Building a superpotential for a Molière-type screened nucleus, one function at a time

In the continuum in three dimensions, H = −½∇² + V(r) in atomic units, with V(r) = −12(0.35e^(−r) + 0.55e^(−4r) + 0.1e^(−20r))/r. Bound the lowest level E with ℓ = 0 and with ℓ = 1 by factorizing H. Errors are relative to the binding energy.

Bounds are rounded outwards (lower ones down, upper ones up). Errors come from the printed numbers, unless stated otherwise.

For ℓ = 0 and any φ(r), let A = d/dr − 1/r + φ. On reduced radial functions H = ½A†A + L, where L = V + ½(φ′ + 2φ/r − φ²), so E ≥ inf L (Barta), as A†A ≥ 0. If the solution of Au = 0 has a finite norm and energy, it gives the upper bound ⟨L⟩. Maximizing inf L is a convex problem. Of 27 candidate terms, each step adds the one that does best and can be rounded and proved in interval arithmetic, with near ties going to the shorter formula. A few of the others, picked by rank, are compared with it, using unrounded and uncertified optima. The tables give each step's bounds, L at a few radii, and the time to round and prove the lower bound. Errors are measured from the middle of the node count's interval.

1. Alone, 1/(0.5 + r) leaves an error of 17%. Using e^(−2r) instead would make it 1.3 times as large, and using a constant instead would make it 5.5 times as large. With φ = 6.5/(0.5 + r), L = 6.5/(r(0.5 + r)) − 24.375/(0.5 + r)² − 4.2e^(−r)/r − 6.6e^(−4r)/r − 1.2e^(−20r)/r ≥ −43.8, tightest at r ≈ 0.080. Here u = r (0.5 + r)^(−13/2).
2. Adding r/√(0.25 + r²) removes 97% of the error. That gain would be 98% as large with r/(0.25 + r²), 79% with e^(−5r) and under 1% with 1/r. With φ = 6.01/(0.5 + r) + 5.57r/√(0.25 + r²), L = 8.355/√(0.25 + r²) + 6.01/(r(0.5 + r)) − 15.51245r²/(0.25 + r²) − 33.4757r/((0.5 + r)√(0.25 + r²)) − 21.06505/(0.5 + r)² − 2.785r²/(0.25 + r²)^(3/2) − 4.2e^(−r)/r − 6.6e^(−4r)/r − 1.2e^(−20r)/r ≥ −37.64, tightest at r ≈ 0.074 and 0.42. Here u = r (0.5 + r)^(−6.01) exp(−5.57√(0.25 + r²)).
3. Adding r/(0.25 + r²) removes 64% of the error. That gain would be 99.7% as large with r e^(−25r²), 62% with a constant and under 1% with 1/r. With φ = 6/(0.5 + r) + 4r/√(0.25 + r²) + 0.874r/(0.25 + r²), φ′ = −6/(0.5 + r)² + 8/(1 + 4r²)^(3/2) − 3.496(1 + 2r)(2r − 1)/(1 + 4r²)² and L ≥ −37.51, tightest at r ≈ 0.091 and 0.26.
4. Adding r e^(−400r²) removes 42% of the error. That gain would be 99% as large with r/(0.0025 + r²). With φ = 6/(0.5 + r) + 4.4r/√(0.25 + r²) + 0.656r/(0.25 + r²) − 0.5r e^(−400r²), φ′ = −6/(0.5 + r)² + 8.8/(1 + 4r²)^(3/2) − 2.624(1 + 2r)(2r − 1)/(1 + 4r²)² + (400r² − 0.5)e^(−400r²) and L ≥ −37.479, tightest at r ≈ 0.10 and 0.29.

A validated node count gives −37.4357089 < E < −37.4357088.
step | lower | error | upper | error | L(0.02) | L(0.06) | L(0.12) | L(0.22) | L(0.4) | time
1 | −43.8 | 17% | −36.49 | 2.5% | −15.8 | −42.8 | −42.0 | −33.8 | −22.4 | 10 ms
2 | −37.64 | 0.55% | −37.435640 | 0.00018% | −36.62 | −37.61 | −37.49 | −37.30 | −37.62 | 40 ms
3 | −37.51 | 0.20% | −37.43524 | 0.0013% | −36.891 | −37.446 | −37.490 | −37.491 | −37.072 | 50 ms
4 | −37.479 | 0.12% | −37.43546 | 0.00066% | −37.451 | −37.419 | −37.466 | −37.433 | −37.220 | 80 ms

Refitting without one term multiplies the final unrounded error by ∞ (1/(0.5 + r)), 6.9 (r/√(0.25 + r²)), 2.7 (r/(0.25 + r²)) and 1.8 (r e^(−400r²)). At step 2 the dual optimum (uncertified), the lowest-energy distribution that these terms can't rule out, puts probabilities 0.77 and 0.23 at r ≈ 0.073 and 0.41. Its ⟨r⟩ ≈ 0.151 and ⟨V⟩ ≈ −98.4 compare with the true 0.139 and −97.9.

For ℓ = 1, L = V + ½(φ′ + 4φ/r − φ²).

1. Alone, 1/(0.5 + r) leaves an error of 120%. Using 1/√r instead would make it 1.2 times as large, and using e^(−0.5r) instead would make it 3.8 times as large. With φ = 3.5/(0.5 + r), L = 7/(r(0.5 + r)) − 7.875/(0.5 + r)² − 4.2e^(−r)/r − 6.6e^(−4r)/r − 1.2e^(−20r)/r ≥ −0.76, tightest at r ≈ 0.52. Here u = r² (0.5 + r)^(−7/2).
2. Adding r e^(−0.5r) removes 91% of the error. That gain would be 99% as large with a constant. With φ = 3.07/(0.5 + r) + 0.804r e^(−0.5r), L = 6.14/(r(0.5 + r)) + 2.01e^(−0.5r) − 0.201r e^(−0.5r) − 6.24745/(0.5 + r)² − 2.46828r e^(−0.5r)/(0.5 + r) − 4.2e^(−r)/r − 0.323208r²e^(−r) − 6.6e^(−4r)/r − 1.2e^(−20r)/r ≥ −0.382, tightest at r ≈ 0.41 and 1.5. Here u = r² (0.5 + r)^(−3.07) exp(3.216e^(−0.5r) + 1.608r e^(−0.5r)).
3. Adding r e^(−25r²) removes 45% of the error. That gain would be 83% as large with a constant. With φ = 3.04/(0.5 + r) + 0.803r e^(−0.5r) − 1.1r e^(−25r²), φ′ = −3.04/(0.5 + r)² + 0.4015(2 − r)e^(−0.5r) + (55r² − 1.1)e^(−25r²) and L ≥ −0.366, tightest at r ≈ 0.48 and 1.5.

A validated node count gives −0.34612 < E < −0.34611.
step | lower | error | upper | error | L(0.2) | L(0.49) | L(0.94) | L(1.7) | L(4) | time
1 | −0.76 | 120% | −0.261 | 25% | 1.797 | −0.753 | −0.535 | −0.211 | −0.019 | 10 ms
2 | −0.382 | 10% | −0.3437 | 0.70% | 0.110 | −0.373 | −0.366 | −0.378 | −0.215 | 40 ms
3 | −0.366 | 5.7% | −0.3442 | 0.55% | −0.343 | −0.365 | −0.349 | −0.363 | −0.210 | 80 ms

At step 2 the dual optimum (uncertified), the lowest-energy distribution that these terms can't rule out, puts probabilities 0.382 and 0.618 at r ≈ 0.402 and 1.46. Its ⟨r⟩ ≈ 1.06 and ⟨V⟩ ≈ −4.35 compare with the true 1.08 and −4.10.

These factorizations alone put the excitation energy between 37.069 and 37.135.